A particle in a wavy disc with the harmonics 2, 4 and 6

A hard wall follows (ρ cos t, ρ sin t), with ρ = 1 + 0.2 cos 2t − 0.05 cos 4t + 0.02 cos 6t. Bound the lowest eigenvalue λ of the continuum −∇² inside.

Bounds, including those on the sums u and v, are rounded outwards (lower ones down, upper ones up). Percentages come from the printed bounds.

The area is 1.02145π, so Faber–Krahn gives λ ≥ 5.661. In polar coordinates, these two sums solve −∇²ψ = k²ψ exactly, for k = 2.41 and 2.59:

u = J₀(2.41r) + 0.62 J₂(2.41r) cos 2θ − 1.5 J₄(2.41r) cos 4θ + 11 J₆(2.41r) cos 6θ
v = J₀(2.59r) + 0.75 J₂(2.59r) cos 2θ − 1.4 J₄(2.59r) cos 4θ + 7.4 J₆(2.59r) cos 6θ

Along the part of the wall that symmetry doesn't repeat, with each term rounded to three decimals and left out if that gives zero:

t | r | u on the wall | v on the wall
0° | 1.170 | −0.193 + 0.297 − 0.164 + 0.090 = 0.030 | −0.270 + 0.365 − 0.191 + 0.089 = −0.007
7.5° | 1.164 | −0.187 + 0.286 − 0.139 + 0.062 = 0.022 | −0.265 + 0.352 − 0.162 + 0.061 = −0.014
15° | 1.148 | −0.171 + 0.255 − 0.077 = 0.007 | −0.251 + 0.315 − 0.090 = −0.026
22.5° | 1.127 | −0.150 + 0.207 − 0.052 = 0.005 | −0.232 + 0.257 − 0.052 = −0.027
30° | 1.105 | −0.126 + 0.144 + 0.068 − 0.066 = 0.020 | −0.210 + 0.181 + 0.080 − 0.065 = −0.014
37.5° | 1.081 | −0.099 + 0.074 + 0.110 − 0.041 = 0.044 | −0.185 + 0.093 + 0.129 − 0.041 = −0.004
45° | 1.050 | −0.063 + 0.115 = 0.052 | −0.151 + 0.136 = −0.015
52.5° | 1.006 | −0.010 − 0.070 + 0.086 + 0.028 = 0.034 | −0.099 − 0.089 + 0.102 + 0.028 = −0.058
60° | 0.945 | 0.068 − 0.127 + 0.040 + 0.028 = 0.009 | −0.022 − 0.164 + 0.048 + 0.028 = −0.110
67.5° | 0.873 | 0.165 − 0.165 + 0.012 = 0.012 | 0.077 − 0.216 + 0.013 = −0.126
75° | 0.802 | 0.263 − 0.181 − 0.023 = 0.059 | 0.180 − 0.240 − 0.027 = −0.087
82.5° | 0.749 | 0.337 − 0.184 − 0.031 − 0.005 = 0.117 | 0.258 − 0.246 − 0.037 − 0.005 = −0.030
90° | 0.730 | 0.364 − 0.184 − 0.032 − 0.006 = 0.142 | 0.287 − 0.246 − 0.039 − 0.006 = −0.004

A fine grid with a bound on the second derivative proves u ≥ 0.0032 and v ≤ −0.0036 on the whole wall. As v(0) = 1, a nodal domain of v lies inside, so λ ≤ 2.59² = 6.7081. If u were negative somewhere inside, that nodal domain would have the level 2.41², and so by Faber–Krahn an area of at least 0.9957π. For r ≤ 0.2, |Jₘ(x)| ≤ (x/2)ᵐ/m! gives u ≥ J₀(0.482) − 0.019 > 0. The remaining area 0.98145π is too small. So u is positive, and by Barta λ ≥ 2.41² = 5.8081. Linear programs for the coefficients, which must leave a margin for the gaps in the grid, give:

highest order | lower | upper | gap/upper | time
0 | 4.2 | 10.9 | 61% | 0.2 s
2 | 5.24 | 7.43 | 29% | 0.3 s
4 | 5.57 | 6.96 | 20% | 0.3 s
8 | 5.97 | 6.54 | 8.7% | 0.4 s
14 | 6.12 | 6.37 | 3.9% | 0.7 s
22 | 6.18 | 6.31 | 2.1% | 1.0 s
34 | 6.19 | 6.30 | 1.7% | 1.5 s

The best lower bound, 6.19, beats Faber–Krahn by 9.3%.